Extended Bose–Hubbard model on the chain with third neighbours at fixed chemical potential: moment bootstrap

Each site of the infinite chain with third neighbours (short bonds join i to i + 1, and long bonds i to i + 3) holds any number of bosons, n = b†b. A site has 2 short bonds and 2 long bonds.
H = −Σ_short (b_i†b_j + h.c.) − 0.1 Σ_long (b_i†b_j + h.c.) + (2/3) Σ_short n_i n_j + (1/15) Σ_long n_i n_j + 2 Σ n_i(n_i − 1) − ½ Σ n_i.
Bound e, the lowest energy per site over all particle numbers.

Bounds and proved ranges are rounded outwards (lower ends down, upper ends up). Gaps come from the rounded bounds.

For a first lower bound, dropping (b_i − b_j)†(b_i − b_j) ≥ 0 and n_i n_j ≥ 0 from every bond leaves 2n(n − 1) − 2.7n on each site. For n = 0, 1, 2, … this convex function starts 0, −2.7, −1.4, 3.9, so e ≥ −2.7.

Trial states give the upper bounds −0.9458 from a mean-field product with ⟨n⟩ = 0.67 and |⟨b⟩| = 0.76; −1.0460 from a product of clusters of 4 sites; −1.0843, −1.1034, −1.1073 and −1.1076 from matrix-product states of bond dimension 2, 4, 8 and 12.

The bootstrap works with the moments of a large periodic lattice's ground state, which stays a ground state when averaged over the space group, complex conjugation and the global phase. Let 1 be a neighbour of site 0 across a short bond and 2 be a neighbour across a long bond, and average over the choices. Then
e = −½⟨n⟩ + 2⟨b†²b²⟩ − 2⟨b₀†b₁⟩ − 0.2⟨b₀†b₂⟩ + (2/3)⟨n₀n₁⟩ + (1/15)⟨n₀n₂⟩.
Minimizing this under constraints that the ground state obeys gives a lower bound. For any operators O, the matrix ⟨O†O′⟩ is positive (positivity), and ⟨[H, O]⟩ = 0 (stationarity). As no O can lower the energy, the matrix G(O, O′) = ½⟨O†[H, O′] + O′†[H, O]⟩ is positive too (stability). For example,
G(b, b) = ½⟨n⟩ − 4⟨b†²b²⟩ + 2⟨b₀†b₁⟩ + 0.2⟨b₀†b₂⟩ − (4/3)⟨n₀n₁⟩ − (2/15)⟨n₀n₂⟩
G(b†, b†) = −1/2 + (269/30)⟨n⟩ + 4⟨b†²b²⟩ − 2⟨b₀†b₁⟩ − 0.2⟨b₀†b₂⟩ + (4/3)⟨n₀n₁⟩ + (2/15)⟨n₀n₂⟩
G(n, n) = 2⟨b₀†b₁⟩ + 0.2⟨b₀†b₂⟩
G(b², b²) = −3⟨b†²b²⟩ − 8⟨b†³b³⟩ + 4⟨b₀†²b₀b₁⟩ + 0.4⟨b₀†²b₀b₂⟩ − (8/3)⟨b₀†²b₁†b₀²b₁⟩ − (4/15)⟨b₀†²b₂†b₀²b₂⟩
G(b†b², b†b²) = −(7/2)⟨b†²b²⟩ − (23/2)⟨b†³b³⟩ − 4⟨b†⁴b⁴⟩ + 4⟨b₀†²b₀b₁⟩ + 0.4⟨b₀†²b₀b₂⟩ − (4/3)⟨b₀†²b₁†b₀²b₁⟩ − (2/15)⟨b₀†²b₂†b₀²b₂⟩ + 2⟨b₀†³b₀²b₁⟩ + 0.2⟨b₀†³b₀²b₂⟩ − (4/3)⟨b₀†³b₁†b₀³b₁⟩ − (2/15)⟨b₀†³b₂†b₀³b₂⟩
G(b†², b†²) = 6 + (988/15)⟨n⟩ + 51⟨b†²b²⟩ + 8⟨b†³b³⟩ − 8⟨b₀†b₁⟩ − 0.8⟨b₀†b₂⟩ + (32/3)⟨n₀n₁⟩ + (16/15)⟨n₀n₂⟩ − 4⟨b₀†²b₀b₁⟩ − 0.4⟨b₀†²b₀b₂⟩ + (8/3)⟨b₀†²b₁†b₀²b₁⟩ + (4/15)⟨b₀†²b₂†b₀²b₂⟩
G(b, b†b²) = −(7/2)⟨b†²b²⟩ − 4⟨b†³b³⟩ + 2⟨b₀†²b₀b₁⟩ + 0.2⟨b₀†²b₀b₂⟩ − (4/3)⟨b₀†²b₁†b₀²b₁⟩ − (2/15)⟨b₀†²b₂†b₀²b₂⟩

The first rung is positivity for the operators 1, b₀², b₀³, and b, b† and n on site 0 and its 4 neighbours. Later rungs add stationarity and stability, which grow with the moments in use, and these groups of operators with their adjoints (not counting any that the first rung has):
hops (8 operators): b_i†b_j, n_j on bonds at site 0
far (48 operators): b within five steps
two-step (24 operators): b_i†b_k for two-step paths that contain site 0
cubics (42 operators): b_i, n_i b_i, n_i b_j, b_i†b_j² on the hops' bonds
pairs (17 operators): b_i², b_i b_j there
quartics (25 operators): b_i†²b_i², b_i†²b_i b_j, n_i n_j there
integers: ⟨O†(n₀ − m)(n₀ − m − 1)O′⟩ is positive, for m = 0…3 and O of degree 2 or less
Each dual certificate is checked in interval arithmetic. Its residual is controlled by a priori bounds ⟨b†ᵏbᵏ⟩ ≤ 1.7, 1.2, 0.98, 0.98, … for k = 1, 2, …, which follow from G(bᵏ, bᵏ) ≥ 0.

Each row keeps the earlier constraints. Where there was a choice, the first column shows the gap that each candidate would leave, and the best was taken. Gaps to −1.1076 are relative to the size of the best trial state's hopping energy, which is 1.36.
gap if added | added | moments | largest matrix | e ≥ | gap | seconds (other candidates excluded)
– | first rung | 13 | 6 | −1.9667 | 63% | 0.03
– | stationarity and stability | 37 | 6 | −1.9667 | 63% | 0.02
hops 16%, far 63%, two-step 35%, cubics 14%, pairs 63%, quartics 63%, integers 63% | cubics | 129 | 26 | −1.2995 | 14% | 0.04
hops 9.8%, far 11%, two-step 11%, pairs 12%, quartics 12%, integers 14% | hops | 222 | 26 | −1.2412 | 9.8% | 0.07
far 8.5%, two-step 7.0%, pairs 8.8%, quartics 7.9%, integers 8.6% | two-step | 257 | 38 | −1.2024 | 7.0% | 0.2
far 5.8%, pairs 6.0%, quartics 4.1%, integers 5.5% | quartics | 1177 | 63 | −1.1632 | 4.1% | 2
far 3.3%, pairs 3.8%, integers 3.7% | far | 2580 | 63 | −1.1521 | 3.3% | 16
pairs 2.9%, integers 2.8% | integers | 2604 | 63 | −1.1454 | 2.8% | 17
– | pairs | 2604 | 63 | −1.1451 | 2.8% | 19
The last rung has 186 stationarity equations. Its gap is 7.0% without stability, 5.0% without hops, 4.6% without two-step, 4.4% without quartics, 3.9% without cubics, 3.7% without far, 2.9% without integers, 2.9% without stationarity and still 2.8% without pairs.

Some optimal moments of the first and last rungs follow. They are uncertified, and quantities at an optimum use their unrounded values. Extremizing a moment on the last rung, with the energy held below the best trial state's, proves a range for it. A dash marks a first-rung moment that isn't in e, or a range that wasn't calculated.
moment | first rung | last rung | proved range
⟨n⟩ | 1.00 | 0.72 | 0.62 to 0.82
⟨b†²b²⟩ | 0.00 | 0.15 | 0.09 to 0.23
⟨b₀†b₁⟩ | 1.00 | 0.64 | 0.54 to 0.72
⟨b₀†b₂⟩ | 1.000 | 0.523 | –
⟨n₀n₁⟩ | 1.000 | 0.387 | –
⟨b†³b³⟩ | – | 0.011 | –
At the last optimum, G(b, b†b²)² ≤ G(b, b) G(b†b², b†b²) reads 0.146² ≤ 0.546 × 0.316. The density is strictly between 0 and 1, which excludes a Mott insulator of integer filling. In all, −1.1451 ≤ e ≤ −1.1076. Fitted to the last rung's moments, the operator A ≈ b₀ + 1.03n₀b₀ − 0.64 Σ_short b_j − 0.071 Σ_long b_j + 0.001n₀ Σ_short b_j − 0.0029n₀ Σ_long b_j + 0.034 Σ_short n_j b_j + 0.0084 Σ_long n_j b_j has ⟨A†A⟩ = 0.0042 before rounding, against 0.72 for its first term alone, so its square is a nearly tight constraint.

With stationarity, stability, cubics, hops and two-step added, at other chemical potentials:
coefficient of Σ n | e ≥ | trial state's e | ⟨n⟩
3/2 | −0.143 | −0.114 | 0.17 to 0.40
1/2 | −0.565 | −0.502 | 0.36 to 0.66
−3/2 | −2.04 | −1.91 | 0.70 to 1.06
−5/2 | −3.05 | −2.91 | 0.88 to 1.25